An electron around a charged core in a spherical shell: local-energy bounds

In effective atomic units, H = −½∇² − 2/r acts in the 3D continuum region 0.5 < r < 1.5, with ψ = 0 on both walls. Bound E, the lowest level with ℓ = 1, from both sides. Levels are counted within that sector.

Bounds, including intermediate ones, are rounded outwards (lower ones down, upper ones up). Gaps and shortfalls come from the printed numbers.

Since −2/r ≥ −4, and the lowest level without it is at least 6.035, E ≥ 2.035. Removing the walls at r = 0.5 and 1.5 lowers every level, to the Coulomb level n = 1 + 1 = 2, so E ≥ −2²/(2·2²) = −0.5000. A share 0.29 of the kinetic energy holds −2/r above its level n = 2, −0.5/0.29. The other 0.71 sees the empty cavity, whose lowest level exceeds 6.035, so E ≥ 0.71·6.035 − 0.5/0.29 ≥ 2.560.

Put r = 0.5 + x and write the radial function as f(x)/r. On 0 < x < 1,
  Hf = [−(1 + 4x + 4x²)f″ − 16x f]/(2 + 8x + 8x²).
The boundary conditions are f(0) = 0 and f(1) = 0. If f > 0 inside, E lies between the extremes of the local energy e = Hf/f (Barta). For e to stay finite, f needs f″(0) = 0 and f″(1) = 0.

Degree 4 allows:
  f = x(1 − x)(1 + x − x²) = x − 2x³ + x⁴,
  f′ = 1 − 6x² + 4x³,
  f″ = −12x + 12x²,
  (2 + 8x + 8x²)·Hf = 12x + 20x² − 16x⁴ − 16x⁵,
  e = (6 + 16x + 16x² + 8x³)/(1 + 5x + 7x² − 4x⁴).
Expand both polynomials in x^j(1 − x)^(4 − j):
j | numerator | denominator | ratio
0 | 6 | 1 | 6.00
1 | 40 | 9 | 4.44
2 | 100 | 28 | 3.57
3 | 112 | 33 | 3.39
4 | 46 | 9 | 5.11
The denominators are positive, so f has no other zero and e is a weighted mean of the ratios. Rows 3 and 0 prove 3.39 ≤ E ≤ 6.00.

Degree 7 does better:
  f = x(1 − x)(3 + 3x − x² − 5x³ + 4x⁴ − x⁵) = 3x − 4x³ − 4x⁴ + 9x⁵ − 5x⁶ + x⁷,
  f′ = 3 − 12x² − 16x³ + 45x⁴ − 30x⁵ + 7x⁶,
  f″ = −24x − 48x² + 180x³ − 150x⁴ + 42x⁵,
  (2 + 8x + 8x²)·Hf = 24x + 96x² + 108x³ − 314x⁴ − 98x⁵ + 288x⁶ − 88x⁷ − 16x⁸,
  e = (12 + 60x + 114x² − 43x³ − 92x⁴ + 52x⁵ + 8x⁶)/(3 + 15x + 23x² + 3x³ − 20x⁴ − 5x⁵ + 12x⁶ − 4x⁷).
Expand both polynomials in x^j(1 − x)^(7 − j):
j | numerator | denominator | ratio
0 | 12 | 3 | 4.000
1 | 144 | 36 | 4.000
2 | 726 | 176 | 4.125
3 | 1847 | 448 | 4.123
4 | 2496 | 627 | 3.981
5 | 1810 | 471 | 3.843
6 | 678 | 180 | 3.767
7 | 111 | 27 | 4.111
Rows 6 and 2, rounded outwards, prove 3.766 ≤ E ≤ 4.125. Subdivision sharpens that to 3.888 ≤ E ≤ 4.112, with e least near x = 0.75.

The next level in the sector is Δ ≈ 14.9 higher. Polynomials fitted to flatten e about a numerical solution's energy, checked exactly, give:
degree | lower | upper | gap/Δ | seconds
6 | 3.87 | 4.10 | 0.015 | 0.008
8 | 3.966 | 3.989 | 0.0015 | 0.01
10 | 3.9755 | 3.9780 | 1.7e-4 | 0.02
12 | 3.97660 | 3.97686 | 1.7e-5 | 0.02
15 | 3.9767268 | 3.9767340 | 4.8e-7 | 0.03

At E ≈ 3.977 the eigenfunction's series begins x − 1.33x³ − 1.33x⁴ + 3.73x⁵, and f/3 begins x − 1.33x³ − 1.33x⁴ + 3x⁵. The printed f of degree 7 has ⟨r⟩ ≈ 0.9994, against 1.001 for the eigenfunction (both uncertified). Its bounds are 0.015 Δ apart, while its mean energy is only 1.5e-5 Δ above E (from unrounded values). The comparison bounds fall short of the best upper bound by 0.13 Δ (potential's minimum), 0.30 Δ (free atom) and 0.095 Δ (shared kinetic energy).

Local-energy bounds on the same level as the outer wall moves:
outer wall's r | lower | upper
1.2 | 9.147 | 9.148
1.4 | 5.139 | 5.140
1.5 | 3.976 | 3.977
1.8 | 1.970 | 1.971